A lower bound worked in full for triplet SiNSi⁻ with Si1–N–Si2 at 120°, (4e, 4o)

The model geometry, chosen for the triplet, is linear, with these bond lengths in Å: each Si–N 1.66. From there the angle Si1–N–Si2 is set to 120°. H is the Coulomb Hamiltonian of 4 electrons in the 4 natural orbitals of a ³B₁ CASSCF/cc-pVDZ solution, with 16 inner orbitals (8 a₁, 1 a₂, 1 b₁, 6 b₂) kept full.

Orbitals (C2v labels; main atomic weights):
1 (b₁): π(Si–N); N 2p 62%, Si 3p 37%
2 (a₂): nonbonding π; Si 3p 98%
3 (b₂): nonbonding; Si 3p 95%
4 (b₁): π*(Si–N); Si 3p 61%, N 2p 38%

With E_pq = Σ_σ a†_pσ a_qσ, and leaving out the constant energy of the nuclei and inner orbitals, H = Σ h_pq E_pq + ½ Σ (pq|rs)(E_pq E_rs − δ_qr E_ps). The integrals below, rounded to whole millihartrees (mEh), define this finite model, whose lower bounds say nothing about the continuum. Those not related to them by permutation symmetry are zero.
h₁₁ = −1130, h₂₂ = −692, h₃₃ = −653, h₄₄ = −757, h₁₄ = −159
(11|11) = 438, (22|22) = 251, (33|33) = 244, (44|44) = 361, (11|22) = 254, (11|33) = 235, (11|44) = 385, (22|33) = 226, (22|44) = 251, (33|44) = 232
(12|12) = 35, (13|13) = 3, (14|14) = 111, (23|23) = 10, (24|24) = 57, (34|34) = 6
(11|14) = 129, (12|24) = −42, (13|34) = −4, (14|22) = −4, (14|33) = 2, (14|44) = 104

Enclose its lowest triplet energy E by a trial state and a certificate short enough to check.

Energy bounds are rounded outwards (lower ones down, upper ones up), and floors on eigenvalues and the certificate's constant are rounded down. Gaps come from the printed energies.

The determinant Φ with occupations |2110⟩ and parallel open spins has E₀ = 2h₁₁ + h₂₂ + h₃₃ + (11|11) + 2(11|22) + 2(11|33) + (22|33) − (12|12) − (13|13) − (23|23) = −2011. These orthogonal functions have its spin:
E₄₁²Φ/2, with coupling to Φ (14|14) = 111, lies −2h₁₁ + 2h₄₄ − (11|11) + (44|44) − 2(11|22) − 2(11|33) + 2(22|44) + 2(33|44) + (12|12) + (13|13) − (24|24) − (34|34) = 632 above it
E₄₂E₂₁Φ, with squared norm 2 and coupling to Φ h₁₄ + (11|14) + (12|24) + (14|22) + (14|33) = −74
E₃₁E₄₃Φ, with squared norm 2 and coupling to Φ −h₁₄ − (11|14) + (12|24) + 2(13|34) − (14|22) − (14|33) = −18
On Φ and these, H − E₀ has the lower triangle [0; 111, 632; −74, 31, 670; −18, 61, −80, 454]. The coefficients 1, −0.18, 0.12, 0.07 give E ≤ −2011 − 32.111/1.071 ≤ −2040.98. Full CI, which is numerically exact, gives E ≤ −2042.061, so the correlation energy E₀ − E is 31.061 mEh.

On 4 electrons, H is a sum over pairs of K = (h + h′)/3 + v, where h and h′ act on the pair's two electrons and v is their repulsion. A triplet has on average 2 singlet and 4 triplet pairs. Each costs at least K's lowest eigenvalue for its spin (the D condition). The normalized pair 11 has 2×(−1130)/3 + 438 = −315.3, and 12 has (−1130 − 692)/3 + 254 ± 35. Here are K's blocks, as rounded lower triangles, each with a floor on its eigenvalues that was proved by exact elimination.
Singlet 11, 14, 22, 33, 44: [−315.3; 107.5, −133.0; 35.0, −59.4, −210.3; 3.0, −5.7, 10.0, −191.3; 111.0, 72.1, 57.0, 6.0, −143.7] ≥ −395.6
Singlet 12, 24: [−318.3; −99.0, −175.0] ≥ −368.9
Singlet 13, 34: [−356.3; −55.0, −232.0] ≥ −377.2
Singlet 23: at least −212.4
Triplet 12, 24: [−388.3; 15.0, −289.0] ≥ −390.6
Triplet 13, 34: [−362.3; 47.0, −244.0] ≥ −378.8
Triplet 14: −355.0
Triplet 23: at least −232.4
So E ≥ −2×395.6 − 4×390.6 = −2353.6, a gap of 1003% of the correlation energy.

Holes give the Q condition. The full shell has the Fock elements F₁₁ = −1130 + 438 + 2×254 − 35 + 2×235 − 3 + 2×385 − 111 = 907, F₂₂ = −692 + 251 + 2×254 − 35 + 2×226 − 10 + 2×251 − 57 = 919, F₃₃ = −653 + 244 + 2×235 − 3 + 2×226 − 10 + 2×232 − 6 = 958, F₄₄ = −757 + 361 + 2×385 − 111 + 2×251 − 57 + 2×232 − 6 = 1166 and F₁₄ = 116, and the energy tr(h + F) = 718. Its 4 holes have −F for h and the same repulsion, and form 2 singlet and 4 triplet pairs.
Singlet 11, 14, 22, 33, 44: [−166.7; 127.8, −195.0; 35.0, −59.4, −361.7; 3.0, −5.7, 10.0, −394.7; 111.0, 92.4, 57.0, 6.0, −416.3] ≥ −495.9
Singlet 12, 24: [−319.7; −84.7, −387.0] ≥ −444.5
Singlet 13, 34: [−383.7; −40.7, −470.0] ≥ −486.2
Singlet 23: at least −389.7
Triplet 12, 24: [−389.7; 0.7, −501.0] ≥ −501.1
Triplet 13, 34: [−389.7; 32.7, −482.0] ≥ −492.5
Triplet 14: −417.0
Triplet 23: at least −409.7
So E ≥ 718 − 2×495.9 − 4×501.1 = −2278.2, a gap of 760%.

Subtracting squares first does better. Let γ_pq = ⟨E_pq⟩ and Γ_pq,rs = Σ_στ ⟨a†_pσ a†_qτ a_sτ a_rσ⟩ = Γ_qp,sr = Γ_rs,pq in a real state, so that ⟨H⟩ = Σ h_pq γ_pq + ½ Σ (pr|qs) Γ_pq,rs. ‖B‖² is ⟨B†B⟩ summed over any spin components, P†_pq = a†_p↑a†_q↓ + a†_q↑a†_p↓ (one term if p = q), and σ_pq = a†_p σ a_q with Pauli's matrices.
s₁ = ‖P†₁₄ + 0.85P†₁₁ + 0.18P†₄₄‖² = 2.7549 − 1.7225γ₁₁ − 1.0324γ₄₄ − 2.06γ₁₄ + 0.36125Γ₁₁,₁₁ + Γ₁₄,₁₄ + Γ₁₄,₄₁ + 0.0162Γ₄₄,₄₄ + 1.7Γ₁₁,₁₄ + 0.153Γ₁₁,₄₄ + 0.36Γ₁₄,₄₄
s₂ = ‖E₂₄ − 0.84E₁₂ − 0.31E₂₁ + 0.25E₄₂‖² = 0.0961γ₁₁ + 0.7681γ₂₂ + γ₄₄ − 0.62γ₁₄ + 0.8017Γ₁₂,₂₁ + 1.0625Γ₂₄,₄₂ + 0.5208Γ₁₁,₂₂ − 1.04Γ₁₂,₂₄ − 1.835Γ₁₄,₂₂ + 0.5Γ₂₂,₄₄
s₃ = ‖σ₁₄ − 0.22σ₄₄ − 0.2σ₄₁ + 0.14σ₂₂‖² = 0.12γ₁₁ + 0.0588γ₂₂ + 3.1452γ₄₄ + 0.264γ₁₄ − 2.08Γ₁₄,₁₄ − 1.04Γ₁₄,₄₁ − 0.0588Γ₂₂,₂₂ + 0.0616Γ₂₄,₂₄ + 0.1232Γ₂₄,₄₂ − 0.1452Γ₄₄,₄₄ + 1.2Γ₁₁,₄₄ − 0.448Γ₁₂,₂₄ − 0.224Γ₁₂,₄₂ + 1.056Γ₁₄,₄₄
s₄ = ‖E₂₂ − 0.81E₁₁ − 0.69E₄₄ + 0.61E₃₃‖² = 0.6561γ₁₁ + γ₂₂ + 0.3721γ₃₃ + 0.4761γ₄₄ + 0.6561Γ₁₁,₁₁ − 1.62Γ₁₂,₁₂ − 0.9882Γ₁₃,₁₃ + 1.1178Γ₁₄,₁₄ + Γ₂₂,₂₂ + 1.22Γ₂₃,₂₃ − 1.38Γ₂₄,₂₄ + 0.3721Γ₃₃,₃₃ − 0.8418Γ₃₄,₃₄ + 0.4761Γ₄₄,₄₄
s₅ = ‖E₁₃ − 0.82E₃₄ − 0.15E₄₃ + 0.12E₃₁‖² = 0.0144γ₁₁ + 1.0225γ₃₃ + 0.6724γ₄₄ − 0.1968γ₁₄ + 1.0144Γ₁₃,₃₁ + 0.6949Γ₃₄,₄₃ + 0.24Γ₁₁,₃₃ − 0.4968Γ₁₃,₃₄ − 1.676Γ₁₄,₃₃ + 0.246Γ₃₃,₄₄
s₆ = ‖P†₁₁ − 0.88P†₁₄ + 0.21P†₄₄‖² = 2.5929 − 1.7744γ₁₁ − 0.8185γ₄₄ + 2.1296γ₁₄ + 0.5Γ₁₁,₁₁ + 0.7744Γ₁₄,₁₄ + 0.7744Γ₁₄,₄₁ + 0.02205Γ₄₄,₄₄ − 1.76Γ₁₁,₁₄ + 0.21Γ₁₁,₄₄ − 0.3696Γ₁₄,₄₄
s₇ = ‖E₃₄ + 0.81E₁₃ − 0.13E₃₁ − 0.13E₄₃‖² = 0.0169γ₁₁ + 0.673γ₃₃ + γ₄₄ − 0.26γ₁₄ + 0.673Γ₁₃,₃₁ + 1.0169Γ₃₄,₄₃ − 0.2106Γ₁₁,₃₃ − 0.4706Γ₁₃,₃₄ + 1.6538Γ₁₄,₃₃ − 0.26Γ₃₃,₄₄

In ⟨H⟩ − 137.6s₁ − 54.6s₂ − 62.3s₃ − 12s₄ − 10s₅ − 1.3s₆ − 2s₇, these coefficients change:
constant: −2.7549×137.6 − 2.5929×1.3 ≥ −382.45
γ₁₁: −1130 + 1.7225×137.6 − 0.0961×54.6 − 0.12×62.3 − 0.6561×12 − 0.0144×10 + 1.7744×1.3 − 0.0169×2 ≈ −911.45
γ₂₂: −692 − 0.7681×54.6 − 0.0588×62.3 − 12 ≈ −749.6
γ₃₃: −653 − 0.3721×12 − 1.0225×10 − 0.673×2 ≈ −669.04
γ₄₄: −757 + 1.0324×137.6 − 54.6 − 3.1452×62.3 − 0.4761×12 − 0.6724×10 + 0.8185×1.3 − 2 ≈ −878.86
γ₁₄: −318 + 2.06×137.6 + 0.62×54.6 − 0.264×62.3 + 0.1968×10 − 2.1296×1.3 + 0.26×2 ≈ −17.42
Γ₁₁,₁₁: 219 − 0.36125×137.6 − 0.6561×12 − 0.5×1.3 ≈ 160.77
Γ₁₂,₁₂: 254 + 1.62×12 = 273.44
Γ₁₂,₂₁: 35 − 0.8017×54.6 ≈ −8.77
Γ₁₃,₁₃: 235 + 0.9882×12 ≈ 246.86
Γ₁₃,₃₁: 3 − 1.0144×10 − 0.673×2 = −8.49
Γ₁₄,₁₄: 385 − 137.6 + 2.08×62.3 − 1.1178×12 − 0.7744×1.3 ≈ 362.56
Γ₁₄,₄₁: 111 − 137.6 + 1.04×62.3 − 0.7744×1.3 ≈ 37.19
Γ₂₂,₂₂: 125.5 + 0.0588×62.3 − 12 ≈ 117.16
Γ₂₃,₂₃: 226 − 1.22×12 = 211.36
Γ₂₄,₂₄: 251 − 0.0616×62.3 + 1.38×12 ≈ 263.72
Γ₂₄,₄₂: 57 − 1.0625×54.6 − 0.1232×62.3 ≈ −8.69
Γ₃₃,₃₃: 122 − 0.3721×12 ≈ 117.53
Γ₃₄,₃₄: 232 + 0.8418×12 ≈ 242.1
Γ₃₄,₄₃: 6 − 0.6949×10 − 1.0169×2 ≈ −2.98
Γ₄₄,₄₄: 180.5 − 0.0162×137.6 + 0.1452×62.3 − 0.4761×12 − 0.02205×1.3 ≈ 181.57
Γ₁₁,₁₄: 258 − 1.7×137.6 + 1.76×1.3 ≈ 26.37
Γ₁₁,₂₂: 35 − 0.5208×54.6 ≈ 6.56
Γ₁₁,₃₃: 3 − 0.24×10 + 0.2106×2 ≈ 1.02
Γ₁₁,₄₄: 111 − 0.153×137.6 − 1.2×62.3 − 0.21×1.3 ≈ 14.91
Γ₁₂,₂₄: −84 + 1.04×54.6 + 0.448×62.3 ≈ 0.69
Γ₁₂,₄₂: −8 + 0.224×62.3 ≈ 5.96
Γ₁₃,₃₄: −8 + 0.4968×10 + 0.4706×2 ≈ −2.09
Γ₁₄,₂₂: −84 + 1.835×54.6 ≈ 16.19
Γ₁₄,₃₃: −8 + 1.676×10 − 1.6538×2 ≈ 5.45
Γ₁₄,₄₄: 208 − 0.36×137.6 − 1.056×62.3 + 0.3696×1.3 ≈ 93.16
Γ₂₂,₄₄: 57 − 0.5×54.6 = 29.7
Γ₃₃,₄₄: 6 − 0.246×10 + 0.26×2 = 4.06
Sharing each, unrounded, among its equal moments gives new integrals, and a new K.
Singlet 11, 14, 22, 33, 44: [−286.10; 14.54, −197.02; 6.56, 11.45, −265.41; 1.02, 3.86, 10.00, −210.95; 14.91, 61.77, 29.70, 4.06, −222.76] ≥ −289.48
Singlet 12, 24: [−289.02; 0.42, −287.79] ≥ −289.15
Singlet 13, 34: [−288.46; −1.95, −276.85] ≥ −288.78
Singlet 23: at least −251.52
Triplet 12, 24: [−271.47; 0.27, −270.41] ≥ −271.54
Triplet 13, 34: [−271.48; −0.14, −270.88] ≥ −271.52
Triplet 14: at least −271.40
Triplet 23: at least −271.52
So E ≥ −382.45 − 2×289.48 − 4×271.54 = −2047.57, a gap of 18%, and with the short trial state −2047.57 ≤ E ≤ −2040.98.

What each square buys, with the weights optimized afresh each time:
square | E ≥ with those up to it | E ≥ with all but it
s₁ | −2276 | −2301
s₂ | −2147.8 | −2238.9
s₃ | −2120.4 | −2118.9
s₄ | −2076.7 | −2085.4
s₅ | −2048.4 | −2053.0
s₆ | −2047.2 | −2048.3
s₇ | −2047.2 | −2047.2

A semidefinite program over all squares of aa, a†a† and a†a (DQG) certifies −2045.82 (a gap of 12%, in 0.02 s). Adding T1 and T2′, the sums of two squares of cubic operators whose three-electron terms cancel, gives −2042.062 (within 0.002 mEh).